Two-electron density-matrix bounds for HNCHSH, (8e, 8o)

The model geometry is planar Cs, with these bond lengths in Å: C–N 1.26; C–S 1.77; N–H1 1.02; C–H2 1.10; S–H3 1.35. Angles: S–C–N 131°, H2–C–N 119°, H1–N–C 114°, H3–S–C 97°. Dihedrals: S–C–N–H1 0°, H3–S–C–N 0°. H is the Coulomb Hamiltonian of 8 electrons in the 8 natural orbitals of a ¹A′ CASSCF/cc-pVDZ solution, with 12 inner orbitals (10 a′, 2 a″) kept full. This finite model is defined by its integrals in double precision, and its lower bounds say nothing about the continuum.

Orbitals (Cs labels; main atomic weights):
1 (a′): σ(C–N, C–H2); N 2p 31%, C 2s 31%, H2 1s 21%
2 (a′): σ(C–N, C–H2); C 2p 42%, N 2p 21%, H2 1s 14%
3 (a′): σ(S–H3); S 3p 42%, H3 1s 35%
4 (a″): π(C–N); N 2p 57%, C 2p 41%
5 (a″): π*(C–N); C 2p 53%, N 2p 42%
6 (a′): σ*(S–H3); H3 1s 48%, S 3p 35%
7 (a′): σ*(C–N, C–H2); C 2s 41%, H2 1s 24%, N 2p 14%
8 (a′): σ*(C–N, C–H2); C 2p 42%, H2 1s 27%

The determinant Φ with occupations |22220000⟩ lies at −491.5745 hartree. E is H's lowest singlet eigenvalue, in millihartree (mEh) from there, and −E will be called the correlation energy. How closely does each positivity condition bound E, and what does it forbid?

Energy bounds are rounded outwards (lower ones down, upper ones up). The gaps and percentages that follow come from the printed numbers, and are rounded down where marked ≥.

⟨H⟩ is linear in the one- and two-electron density matrices (the moments), so its minimum under conditions that every state obeys is a lower bound, here certified in interval arithmetic. The minimizing moments are called the optimum. With annihilators a, occupations n = a†a and their total N, ⟨B†B⟩ ≥ 0 for any linear combination B of monomials aa (D), a†a† (Q) or a†a (G). For aaa (T1) or a†aa (T2), the three-electron terms cancel in ⟨B†B + BB†⟩ ≥ 0. The moments are spin-invariant, and obey the sum rules ⟨X(N − 8)⟩ = ⟨XS_z⟩ = 0 for X = 1 or a†a. So the 8 electrons form 10 singlet and 18 triplet pairs, as do the 8 holes. The 616 distinct moments fill blocks of these sizes.
operators | A′ | A″
D, Q, spin 0 | 24 | 12
D, Q, spin 1 | 16 | 12
G, spin 0 | 40 | 24
G, spin 1 | 40 | 24
T1, spin 1/2 | 94 | 74
T1, spin 3/2 | 26 | 30
T2, spin 1/2 | 288 | 224
T2, spin 3/2 | 120 | 104

H couples Φ by V = 161 mEh to a function with occupations |22202000⟩ that lies Δ = 795 above it, so those two alone reach about Δ/2 − √(V² + Δ²/4) = −31. Full CI (924 ¹A′ functions) gives a state Ψ with the leading weights |22220000⟩ 0.937, |22202000⟩ 0.027, |22020200⟩ 0.0068, |12211010⟩ 0.0047, |11220011⟩ 0.0034, |21211001⟩ 0.0031 and occupations 1.983, 1.980, 1.976, 1.932, 0.068, 0.024, 0.020, 0.018. Ψ proves E ≤ −99.4490 and is numerically exact, so a lower bound's gap to that is its own slack. Among cheaper upper bounds, CISD (87 functions) gives −95.0, CISDT (299 functions) gives −95.2 and CISDTQ (625 functions) gives −99.377.

In the ladder, Pauli caps each spin orbital at one electron. An eigenvalue is the least value of a condition's mean square over B with coefficients of norm 1, and the last column has those below −10⁻⁵ of the next two conditions, at each optimum.
conditions | E ≥ | gap | gap over −E | seconds | eigenvalues
D | −3951 | 3851.551 | 3873% | 0.2 | Q −3.0, G −12
D+Pauli | −2872 | 2772.551 | 2788% | 0.2 | Q −1.0, G −6.0
DQ | −348 | 248.551 | 250% | 0.3 | G −0.92, T1 −0.17
DG | −107.55 | 8.101 | 8.1% | 0.5 | Q −0.027, T1 −0.025
DQG | −105.37 | 5.921 | 6.0% | 0.6 | T1 −0.0046, T2 −0.0062
DQG+T1 | −100.735 | 1.286 | 1.3% | 1.3 | T2 −0.0018
DQG+T2 | −99.6181 | 0.1691 | 0.17% | 7.5 | –
DQG+T1+T2 | −99.6176 | 0.1686 | 0.17% | 9.6 | –

D alone lets orbital 1 [σ(C–N, C–H2)] hold 3.00 electrons, and Pauli closes 28% of the D gap.

The D+Pauli optimum violates Q, for example on orbital 1 [σ(C–N, C–H2)]. For B = a†₁↑a†₁↓, B†B = (1−n₁↑)(1−n₁↓) = 1 − n₁↑ − n₁↓ + n₁↑n₁↓ has the mean 0.003 in Ψ, but −0.896 in that optimum. In all, Q closes 91% of the D+Pauli gap. Imposing this inequality alone gives E ≥ −2802, or 2.8% of the gain from Q.

The DQ optimum violates G, for example on orbital 5 [π*(C–N)]. For B = a†₅↑a₅↓, B†B = (1−n₅↑)n₅↓ = n₅↓ − n₅↑n₅↓ has the mean 0.006 in Ψ, but −0.023 in that optimum. In all, G closes 98% of the DQ gap. Imposing this inequality alone gains next to nothing.

The DG optimum violates Q, for example on orbitals 2 [σ(C–N, C–H2)], 4 [π(C–N)] and 5 [π*(C–N)]. Take B₁ = a†₅↑a†₅↓, B₂ = a†₄↑a†₄↓ and B₃ = a†₂↑a†₂↓.
rounded mean of | Ψ | DG
B₁†B₁ = (1−n₅↑)(1−n₅↓) = 1 − n₅↑ − n₅↓ + n₅↑n₅↓ | 0.960 | 0.959
B₂†B₂ = (1−n₄↑)(1−n₄↓) = 1 − n₄↑ − n₄↓ + n₄↑n₄↓ | 0.028 | 0.031
B₃†B₃ = (1−n₂↑)(1−n₂↓) = 1 − n₂↑ − n₂↓ + n₂↑n₂↓ | 0.003 | 0.003
B₁†B₂ = a₅↓a₅↑a†₄↑a†₄↓ = a†₄↑a†₄↓a₅↓a₅↑ | −0.162 | −0.172
B₁†B₃ = a₅↓a₅↑a†₂↑a†₂↓ = a†₂↑a†₂↓a₅↓a₅↑ | −0.006 | −0.023
B₂†B₃ = a₄↓a₄↑a†₂↑a†₂↓ = a†₂↑a†₂↓a₄↓a₄↑ | 0.001 | −0.006
For B = B₁ + 4B₂ + 4B₃, the last column gives ⟨B†B⟩ = 0.959 + 16×0.031 + 16×0.003 − 8×0.172 − 8×0.023 − 32×0.006 = −0.249, against 0.144 in Ψ. In all, Q closes 27% of the DG gap. Imposing this 3×3 block alone gives E ≥ −107.47, or 3.7% of the gain from Q. All of Q on these 3 orbitals gives E ≥ −107.47, or 3.7% of that gain.

The DQG optimum violates T1, for example on orbitals 1 [σ(C–N, C–H2)], 4 [π(C–N)] and 5 [π*(C–N)]. Take B₁ = a₄↑a₁↓a₁↑ and B₂ = a₅↓a₅↑a₄↑ (braces are anticommutators).
rounded mean of | Ψ | DQG
{B₁†, B₁} = n₁↑n₁↓n₄↑ + (1−n₁↑)(1−n₁↓)(1−n₄↑) = 1 − n₁↑ − n₁↓ − n₄↑ + n₁↑n₁↓ + n₁↑n₄↑ + n₁↓n₄↑ | 0.9552 | 0.9558
{B₂†, B₂} = n₄↑n₅↑n₅↓ + (1−n₄↑)(1−n₅↑)(1−n₅↓) | 0.0006 | 0.0004
{B₁†, B₂} = [n₄↑ + (1−n₄↑)]a†₁↑a†₁↓a₅↓a₅↑ = a†₁↑a†₁↓a₅↓a₅↑ | −0.0170 | −0.0350
In the last column the cross term's size exceeds the Cauchy–Schwarz limit √(0.9558×0.0004) = 0.0196. For B = B₁ + 18B₂, ⟨B†B + BB†⟩ = 0.9558 + 324×0.0004 − 36×0.0350 = −0.1746, against 0.5376 in Ψ. In all, T1 closes 78% of the DQG gap. Imposing this 2×2 block alone gives E ≥ −105.33, or 0.9% of the gain from T1. All of T1 on these 3 orbitals gives E ≥ −105.23, or 3.0% of that gain.

The DQG optimum violates T2, for example on orbitals 2 [σ(C–N, C–H2)], 3 [σ(S–H3)], 5 [π*(C–N)] and 6 [σ*(S–H3)]. Take B₁ = a†₅↓a₆↑a₂↑ and B₂ = a†₅↓a₆↑a₃↑.
rounded mean of | Ψ | DQG
{B₁†, B₁} = n₂↑(1−n₅↓)n₆↑ + (1−n₂↑)n₅↓(1−n₆↑) = n₅↓ − n₂↑n₅↓ + n₂↑n₆↑ − n₅↓n₆↑ | 0.0107 | 0.0099
{B₂†, B₂} = n₃↑(1−n₅↓)n₆↑ + (1−n₃↑)n₅↓(1−n₆↑) | 0.0028 | 0.0014
{B₁†, B₂} = [(1−n₅↓)n₆↑ − n₅↓(1−n₆↑)]a†₂↑a₃↑ = −(n₅↓ − n₆↑)a†₂↑a₃↑ | 0.0047 | 0.0045
In the last column the cross term's size exceeds the Cauchy–Schwarz limit √(0.0099×0.0014) = 0.0037. For B = B₁ − 2B₂, ⟨B†B + BB†⟩ = 0.0099 + 4×0.0014 − 4×0.0045 = −0.0025, against 0.0031 in Ψ. In all, T2 closes 97% of the DQG gap. Imposing this 2×2 block alone gains next to nothing. All of T2 on these 4 orbitals gains next to nothing.

T2 closes 87% of the DQG+T1 gap. Its eigenvalue −0.0018 at that optimum belongs to B = 0.48 n₆↑a₃↑ + 0.48 n₆↓a₃↑ − 0.40 n₃↓a₃↑ + 0.20 a†₂↓a₃↓a₃↑ − 0.20 n₆↑a₂↑ + …

The optima's moments, here and above, are uncertified. In this selection, n with no arrow counts both spins, and S is an orbital's spin.
rounded mean of | Ψ | DQG+T1+T2 | DQG+T1 | DQG | DQ
n₁ | 1.983 | 1.983 | 1.982 | 1.979 | 1.893
n₂ | 1.980 | 1.980 | 1.979 | 1.979 | 1.887
n₃ | 1.976 | 1.976 | 1.975 | 1.975 | 1.899
n₄ | 1.932 | 1.932 | 1.931 | 1.925 | 1.864
n₅ | 0.068 | 0.068 | 0.069 | 0.075 | 0.136
n₆ | 0.024 | 0.024 | 0.024 | 0.024 | 0.101
n₇ | 0.020 | 0.020 | 0.021 | 0.022 | 0.112
n₈ | 0.018 | 0.018 | 0.018 | 0.020 | 0.108
a†₅↑a†₅↓a₄↓a₄↑ | −0.162 | −0.162 | −0.164 | −0.168 | −0.292
a†₆↑a†₆↓a₃↓a₃↑ | −0.084 | −0.084 | −0.086 | −0.088 | −0.083
a†₇↑a†₇↓a₁↓a₁↑ | −0.044 | −0.044 | −0.045 | −0.045 | −0.173
S₄·S₅ | −0.006 | −0.006 | −0.007 | −0.005 | −0.001

So −99.6176 ≤ E ≤ −99.4490. CISD provably holds at least 95.0/105.37 ≥ 90.1% of the correlation energy by DQG, and 95.0/99.6176 ≥ 95.3% by DQG+T1+T2.